Proving the ground-state spin of the complete graph on 7 sites as the repulsion varies

The seven sites have one orbital each, and the 21 bonds are 1–2–…–7, 1–3, 1–4, 1–5, 1–6, 1–7, 2–4, 2–5, 2–6, 2–7, 3–5, 3–6, 3–7, 4–6, 4–7 and 5–7. The Hamiltonian is H = −Σ tᵢⱼhᵢⱼ + U Σ nᵢ↑nᵢ↓, where hᵢⱼ = Σσ (c†ᵢσ cⱼσ + h.c.) hops along a bond. The hopping tᵢⱼ is −2 on 2–3, 2–4, 2–5, 2–6 and 2–7, and −1 on the other bonds.

E(S) is the finite model's lowest energy with six electrons and total spin S. Which spin is lowest at each point of 3 ≤ U ≤ 8?

Lower bounds are rounded down, intervals where the spin is proved are rounded inwards, and those that contain a crossing outwards. Percentages come from the printed intervals.

The one-electron levels are −2.959, −1 (four times), −0.705 and 7.665, so six free electrons leave an open shell, with four in the four orbitals at −1. Values on a grid prove nothing in between, but each E is a minimum of functions linear in U, and so is concave. It therefore lies above the chord through any two lower bounds, between their points, and below the straight line ⟨H(U)⟩ of any one trial state, whose slope is that state's number of doubly occupied sites. The lower bounds below come from verified Cholesky factorizations (the numbers of multiplets are 140 for S = 2 and seven for S = 3; 0.9 s in all), and the lines from the lowest state at each point, rounded upwards.

U | E(2) ≥ | line above E(2) | E(3) ≥ | line above E(3) | other spins ≥
3 | −8.1501 | −9.4609 + 0.437U | −7.6646 | −7.6645 | −8.0455
4 | −7.7805 | −8.9749 + 0.2987U | −7.6646 | −7.6645 | −7.7396
4.5 | −7.6497 | −8.6602 + 0.2246U | −7.6646 | −7.6645 | −7.6143
5 | −7.5738 | −8.2078 + 0.1269U | −7.6646 | −7.6645 | −7.5037
8 | −7.3364 | −7.6294 + 0.0367U | −7.6646 | −7.6645 | −7.0407

The lines above E(2) from U = 3 and 4 meet at U ≈ 3.5141, at a height of −7.9252. The nearest rival chord, under the other spins, is at −7.8882 there and clears both ends too, so S = 2 on that whole interval. Between U = 4 and 4.5, the chord under E(3) minus the line −8.9749 + 0.2987U above E(2) goes from 0.1155 to −0.03385, which gives S = 2 from 4 up to 4.386. Between U = 4.5 and 4, the chord under E(2) minus the line −7.6645 above E(3) goes from 0.0148 to −0.1160, which gives S = 3 from 4.5 down to 4.444. The points were chosen one at a time, each near the middle of a long stretch that was still open. Using every interval's chords and the lines from its two ends, they decide this much:

point added | proved | share of the range left open
3 and 8 | S = 2 on (3, 3.44); S = 3 on (5.99, 8) | 51%
5 | S = 2 on (3, 3.62); S = 3 on (4.69, 8) | 21%
4 | S = 2 on (3, 4.38); S = 3 on (4.57, 8) | 3.8%
4.5 | S = 2 on (3, 4.432); S = 3 on (4.444, 8) | 0.24%

The quintet and the septet cross somewhere in 4.432 ≤ U ≤ 4.444. At U = 4.5 their lines' slopes are 0.2246 and 0, so raising U favours the septet.